Four strictly correlated electrons in a row of four Gaussian dots

On a continuous line, the density ρ is a sum of normalized peaks, with weights 1.5 for exp(−x²), 1 for exp(−0.25(x − 3)²), 1 for exp(−0.25(x − 6)²) and 0.5 for exp(−2(x − 9)²). Pairs at distance d repel with w = exp(−d/2). V is the least mean repulsion of any plan, a joint distribution of the four positions with density ρ.

Bounds on the repulsion are rounded outwards (lower ones down, upper ones up), but the terms of a sum to the nearest. Gaps come from the printed numbers.

Let N(x) be the mean number to the left of x. For falling, convex w, Seidl's plan is optimal (Colombo, De Pascale and Di Marino): draw t uniformly from (0, 1), and put the electrons where N(x) = t, t + 1, t + 2 and t + 3. It keeps the count in every interval as steady as whole numbers allow. Here the electrons' territories meet at x = 0.27, 2.95 and 6.05.

To bound its energy, cut t into K equal slices. Since w is convex, a pair's mean repulsion in a slice is at least w at its mean distance (Jensen), and at most the chord of w there, drawn across all distances that the positions' ranges allow (w at the least, if they are unbounded). For K = 5, with the chords from unrounded positions:
t | ranges of the positions | mean positions | repulsion ≥ | ≤
0 to 0.2 | −∞ to −0.79, 0.27 to 0.53, 2.95 to 3.57, 6.05 to 6.76 | −1.15, 0.40, 3.26, 6.39 | 0.4607 + 0.1103 + 0.0231 + 0.2393 + 0.0500 + 0.2091 ≥ 1.092 | 1.291
0.2 to 0.4 | −0.79 to −0.45, 0.53 to 0.87, 3.57 to 4.19, 6.76 to 7.79 | −0.61, 0.69, 3.88, 7.22 | 0.5220 + 0.1059 + 0.0199 + 0.2029 + 0.0382 + 0.1882 ≥ 1.077 | 1.113
0.4 to 0.6 | −0.45 to −0.19, 0.87 to 1.42, 4.19 to 4.81, 7.79 to 8.68 | −0.319, 1.115, 4.500, 8.308 | 0.48821 + 0.08986 + 0.01339 + 0.18406 + 0.02742 + 0.14897 ≥ 0.951 | 0.986
0.6 to 0.8 | −0.19 to 0.04, 1.42 to 2.25, 4.81 to 5.43, 8.68 to 9.16 | −0.077, 1.836, 5.120, 8.921 | 0.3842 + 0.0744 + 0.0111 + 0.1936 + 0.0289 + 0.1495 ≥ 0.841 | 0.877
0.8 to 1 | 0.04 to 0.27, 2.25 to 2.95, 5.43 to 6.05, 9.16 to ∞ | 0.153, 2.607, 5.739, 9.515 | 0.2932 + 0.0612 + 0.0093 + 0.2089 + 0.0316 + 0.1514 ≥ 0.755 | 0.853

Averaging over the slices, with the last upper bound standing for V in gap/V:
K | V ≥ | V ≤ | gap/V | time
1 | 0.928 | 3.012 | 220% | 0.02 s
2 | 0.938 | 1.375 | 46% | 0.02 s
5 | 0.9432 | 1.0240 | 8.5% | 0.04 s
20 | 0.9451 | 0.9534 | 0.88% | 0.1 s
100 | 0.94540 | 0.94625 | 0.090% | 0.8 s
500 | 0.945438 | 0.945559 | 0.013% | 4 s

The dual certificate is the Kantorovich potential u, whose slope at x is the leftward force from the other electrons when one is at x. With u(−∞) = 0, uncertified and from unrounded positions:
x | ρ | N(x) | the others | u′ | u
−1 | 0.32 | 0.120 | 0.4, 3.3, 6.5 | 0.315 | 0.689
0 | 0.88 | 0.767 | 2.1, 5.3, 9.1 | 0.214 | 0.989
1 | 0.42 | 1.461 | −0.4, 4.4, 8.2 | −0.146 | 0.949
2 | 0.24 | 1.739 | 0.0, 5.2, 9.0 | −0.067 | 0.839
3 | 0.31 | 2.017 | −1.6, 0.3, 6.1 | −0.073 | 0.802
4 | 0.32 | 2.339 | −0.5, 0.7, 7.4 | −0.059 | 0.736
5 | 0.32 | 2.661 | −0.1, 1.7, 8.8 | −0.060 | 0.675
6 | 0.31 | 2.983 | 0.2, 2.9, 10.0 | −0.064 | 0.616
7 | 0.22 | 3.258 | −0.7, 0.6, 3.8 | −0.130 | 0.481
8 | 0.16 | 3.433 | −0.4, 0.9, 4.3 | −0.100 | 0.366
9 | 0.43 | 3.733 | 0.0, 2.0, 5.2 | −0.096 | 0.272
10 | 0.059 | 3.986 | 0.3, 2.9, 6.0 | −0.086 | 0.176

Moving the peaks, with their shapes fixed (K = 200):
centres | V ≥ | V ≤
0, 1.5, 3, 4.5 | 1.84091 | 1.84173
0, 2.25, 4.5, 6.75 | 1.30320 | 1.30376
0, 4.5, 9, 13.5 | 0.55270 | 0.55297
0, 6, 12, 18 | 0.37932 | 0.37958